Levels of a harmonic trap with a Gaussian plug in two dimensions, bounded by its classical partition function

In the continuum in two dimensions, H = −½∇² + V(r) (ħ = 1, unit mass), with V(r) = r²/2 + 5e^(−2r²). Bound the lowest level E for |m| = 0, 1, 2, 3, 5, 7 and 10, from integrals of the Boltzmann factor e^(−tV). Errors, in brackets, are relative to the kinetic energy.

Bounds are rounded outwards (lower ones down, upper ones up). Errors come from the printed numbers, unless stated otherwise.

Dividing out r^|m| makes each of these levels a ground state in D = 2 + 2|m| dimensions. There the classical partition function is Z = cJ/(0.5t)^(D/2), with J = ∫r^(D−1) e^(−tV) dr and c = 2^(1−D)/Γ(D/2). Golden–Thompson gives e^(−tE) ≤ Z for every t (Symanzik's bound). One can instead bound the kinetic energy by the density's entropy (log-Sobolev), and then use Gibbs' variational principle. That raises the bound to E ≥ (D ln(e/2) − ln Z)/t, which is exact for an oscillator. For comparison, Hardy's inequality gives E ≥ min[V + 0.125(D − 2)²/r²]. From above, ψ = e^(−tV/2) has the energy ⟨V⟩ + 0.125t²⟨V′²⟩, where V′ = r − 20r e^(−2r²). Integrals are enclosed in interval arithmetic, and errors are measured from the middle of a validated node count's interval.

For m = 0, D = 2, c = 1/2 and 1.9947 < E < 1.9948, with a kinetic energy near 0.401.
- Symanzik, at t = 3.6: J ≈ 0.01982 and ln Z ≈ −5.202, so E ≥ 1.445 (137%).
- Log-Sobolev, at t = 2.5: J ≈ 0.073974, so tE is at least about 0.6137 + 3.5203, and E ≥ 1.653 (85%). Numerically, Gibbs' step causes 50% of the unrounded error.
- The trial state, at t = 1.1: ⟨V⟩ ≈ 1.6334 and ⟨V′²⟩ ≈ 3.47594, so E ≤ 2.160 (41%).

The log-Sobolev bound in the other sectors:
|m| | c | t | J | ln Z | lower
1 | 1/8 | 2.3 | 0.19389 | −3.9994 | 2.272 (15%)
2 | 1/64 | 2.1 | 0.68094 | −4.6895 | 3.109 (3.1%)
3 | 1/768 | 2.05 | 2.4840 | −5.8327 | 4.042 (0.67%)
5 | 1/245760 | 2 | 59.31349 | −8.329274 | 6.00575 (0.030%)
7 | 1/165150720 | 2 | 2516.4264 | −11.0917740 | 8.000709 (0.0012%)
10 | 1/7610145177600 | 2 | 1814299.301 | −15.249293474 | 11.00002775 (7.9×10⁻⁶%)

The other two lower bounds, the trial state's upper bound, and the true level with its uncertified kinetic energy:
|m| | Hardy | Symanzik | trial state | E between | ⟨T⟩
1 | 1.31 (133%) | 1.828 (70%) | 2.580 (23%) | 2.3957 and 2.3958 | 0.815
2 | 2.06 (80%) | 2.38 (56%) | 3.27 (8.7%) | 3.1508 and 3.1509 | 1.37
3 | 3.01 (54%) | 3.02 (54%) | 4.106 (2.6%) | 4.0549 and 4.0550 | 1.93
5 | 5.00 (34%) | 4.43 (53%) | 6.0127 (0.20%) | 6.006633 and 6.006634 | 2.99
7 | 7.00 (25%) | 5.88 (53%) | 8.00123 (0.012%) | 8.0007551 and 8.0007552 | 4.00
10 | 10.00 (18%) | 8.09 (53%) | 11.0000351 (0.00013%) | 11.00002818 and 11.00002819 | 5.50

Hardy beats Symanzik for |m| = 5, 7 and 10, but never beats log-Sobolev here.